The ground-state spin of Mn₁₂Cu₄ as a triangulated polyhedron with 16 vertices

Sites 1, 6, 10, 16 are Cu²⁺ (s = 1/2); sites 2, 3, 4, 5, 7, 8, 9, 11…15 are Mn²⁺ (s = 5/2). H = Σ J Sᵢ·Sⱼ over 42 bonds (model values, cm⁻¹):
J = 20 on 1–2, 1–3, 1–4, 5–6, 6–7, 6–8, 9–10, 10–11, 10–12, 13–16, 14–16, 15–16
J = 3 on 2–11, 2–15, 3–5, 3–9, 4–7, 4–14, 5–9, 7–14, 8–12, 8–13, 11–15, 12–13
J = 1 on 2–3, 2–4, 2–14, 3–4, 3–11, 4–5, 5–7, 5–8, 7–8, 7–13, 8–9, 9–11, 9–12, 11–12, 12–15, 13–14, 13–15, 14–15
Without diagonalizing, which total spin from 0 to 32 has the least energy E(S)? M is the total Sᶻ.

Bounds, including those in the coupled state's steps, are rounded outwards (lower ones down, upper ones up). Differences and the percentage come from the printed bounds.

Lieb–Mattis fails on the loop 1–2–3–1, with its 3 antiferromagnetic bonds. A best collinear state turns 2, 3, 4, 6, 10, 13, 14, 15 down and frustrates 18 bonds, for an energy −637.5 + 2×162.5 = −312.5 and |M| = 0.

S(A) sums the spins on the sites A, and a ⊗ b → c gives the sizes of two spins and of their sum. In a coupled state Sᵢ acts as gᵢS(A) (projection theorem), with g = 1 at first. Joining A to B adds the energy K times the product S(A)·S(B), where K = Σ J gᵢgⱼ over the bonds between them:
  Align S(2,8) to 5: g = 1/2.
  Align S(3,4) to 5: g = 1/2, inner bonds 1×6.25 = 6.25.
  Align S(6,13,14,15) to 8: g = 1/16 for s = 1/2 and 5/16 for s = 5/2, inner bonds 3×1×6.25 = 18.75.
  Align S(7,16) to 3: g = 1/6 for s = 1/2 and 5/6 for s = 5/2.
  Align S(9,11,12) to 15/2: g = 1/3, inner bonds 3×1×6.25 = 18.75.
  S₁ with S(3,4), 1/2 ⊗ 5 → 9/2: product (24.75 − 0.75 − 30)/2 = −3, K = 2×20×(1/2) = 20, energy −60; g scales by (0.75 − 3)/24.75 = −1/11 and 12/11.
  S(9,11,12) with S₁₀, 15/2 ⊗ 1/2 → 7: product (56 − 63.75 − 0.75)/2 = −4.25, K = 3×20×(1/3) = 20, energy −85; g scales by (63.75 − 4.25)/56 = 17/16 and −1/16.
  S₅ with S(9,10,11,12), 5/2 ⊗ 7 → 19/2: product (99.75 − 8.75 − 56)/2 = 17.5, K = 3×(17/48) = 1.0625, energy 595/32; g scales by (8.75 + 17.5)/99.75 = 5/19 and 14/19.
  S(6,13,14,15) with S(7,16), 8 ⊗ 3 → 5: product (30 − 72 − 12)/2 = −27, K = 20×(1/16)×(5/6) + 1×(5/16)×(5/6) + 3×20×(1/6)×(5/16) + 3×(5/16)×(5/6) = 125/24, energy −140.625; g scales by (72 − 27)/30 = 3/2 and −1/2.
  S(1,3,4) with S(5,9,10,11,12), 9/2 ⊗ 19/2 → 5: product (30 − 24.75 − 99.75)/2 = −47.25, K = 3×(5/19)×(6/11) + 3×(119/456)×(6/11) + 1×(119/456)×(6/11) + 1×(5/19)×(6/11) = 239/209, energy < −54.032; g scales by (24.75 − 47.25)/30 = −3/4 and 7/4.
  S(1,3,4,5,9,10,11,12) with S(2,8), 5 ⊗ 5 → 5: product (30 − 30 − 30)/2 = −15, K = 20×(3/44)×(1/2) + 2×1×(−9/22)×(1/2) + 1×(35/76)×(1/2) + 1×(833/1824)×(1/2) + 2×3×(833/1824)×(1/2) > 2.10140, energy < −31.521; g scales by 1/2 and 1/2.
  S(1…5,8…12) with S(6,7,13,14,15,16), 5 ⊗ 5 → 0: product (0 − 30 − 30)/2 = −30, K > 2.23799, energy < −67.139.
So min E ≤ 6.25 + 2×18.75 − 60 − 85 + 595/32 − 140.625 − 54.032 − 31.521 − 67.139 < −375.97, with S = 0. A matrix-product state certifies E(0) ≤ −428.7. Any sector with a lower bound above that is out.

Split H − 18M into solvable pieces and their symmetry images, whose minima add up to a lower bound. M′ is a piece's own M:
  18.5 S₁·S(2,3,4) is least at 1/2 ⊗ 15/2 → 7: 18.5×(−4.25) = −78.625; likewise S₆·S(5,7,8), S₁₀·S(9,11,12) and S₁₆·S(13,14,15)
  0.5 S₂·S(1,14) − 1.75M′ is least at 5/2 ⊗ 3 → 5/2: 0.5×(−6) − 1.75×(5/2) = −7.375 [12 images]
  1.5 S(2,11,15)² − 10.5M′ is least at spin 5/2: 1.5×8.75 − 10.5×(5/2) = −13.125; likewise S(3,5,9)², S(4,7,14)² and S(8,12,13)²
  0.5 S(1,2,3,4)² − 4M′ is least at spin 3: 0.5×12 − 4×3 = −6; likewise S(5,6,7,8)², S(9,10,11,12)² and S(13,14,15,16)²
Bonds in several pieces get their full J: 18.5 + 1 + 0.5 = 20 on 1–2; 2×0.5 = 1 on 2–14 (and bonds equivalent by symmetry). The pieces' fields total 4 + 3×1.75 = 9.25 on 1, 6, 10, 16; 10.5 + 4 + 2×1.75 = 18 on 2, 3, 4, 5, 7, 8, 9, 11…15. The field missing on single spins costs at most 4×8.75×(1/2) = 17.5. Subtract the squares' s(s+1) terms, 211.5. The sum is −4×78.625 − 12×7.375 − 4×13.125 − 4×6 − 17.5 − 211.5 = −708.5, so at M = S, E(S) ≥ −708.5 + 18S. That reaches −428.7 at S ≈ 15.54, and excludes S ≥ 16.

A moment bound minimizes ⟨H⟩ requiring only ⟨O†O⟩ ≥ 0 for spin polynomials O of a given degree, and that S² acts as S(S+1) in the moments used. Optimality adds two facts about a sector's lowest state: ⟨[H, Sᵢ·Sⱼ×Sₖ]⟩ = 0, and ⟨[O, [H, O]]⟩ ≥ 0 for O = Σ c Sᵢ·Sⱼ. Certified bounds on E(S) (costs are for S = 0), with a dash where one wasn't run:
S | multiplets | degree 1 (12 moments, <0.1 s) ≥ | degree 2 (600, 1 s) ≥ | + optimality (600, 4 s) ≥ | trial ≤
0 | 3.0×10⁷ | −691.43 | −437.55 | −435.79 | −428.70
1 | 8.8×10⁷ | −690.37 | −436.54 | −434.83 | −427.63
2 | 1.4×10⁸ | −688.26 | −434.46 | −432.79 | −425.33
3 | 1.8×10⁸ | −685.08 | −431.30 | −429.67 | −421.95
4 | 2.1×10⁸ | −680.85 | −427.07 | – | –
5 | 2.2×10⁸ | −675.56 | −421.78 | – | –
6 | 2.3×10⁸ | −669.20 | −415.42 | – | –
7 | 2.2×10⁸ | −661.79 | −408.01 | – | –
8 | 2.0×10⁸ | −653.32 | −399.53 | – | –
9 | 1.8×10⁸ | −643.78 | −389.98 | – | –
10 | 1.5×10⁸ | −633.18 | −379.38 | – | –
11 | 1.2×10⁸ | −621.51 | −367.72 | – | –
12 | 9.6×10⁷ | −608.78 | −355.01 | – | –
13 | 7.2×10⁷ | −594.99 | −341.24 | – | –
14 | 5.3×10⁷ | −580.12 | −326.40 | – | –
15 | 3.7×10⁷ | −564.18 | −310.51 | – | –
The spins not listed are already excluded.

Degree 1 removes none; degree 2 removes S = 4 to 15; optimality removes none. E(0) is enclosed to 7.09 cm⁻¹ (1.7% of 428.7). The bounds don't decide among S = 0 to 3. The trial energy for S = 1 is 1.07 cm⁻¹ above that for 0, and E(1) is enclosed to 7.2.

Uncertified, symmetrized ⟨Sᵢ·Sⱼ⟩ at S = 0 in the last relaxation (trial state in brackets), for one bond of each symmetry class: −1.28 (−1.28) on 1–2, 4.21 (4.30) on 2–3, −3.97 (−3.84) on 2–11, −6.07 (−5.83) on 2–14.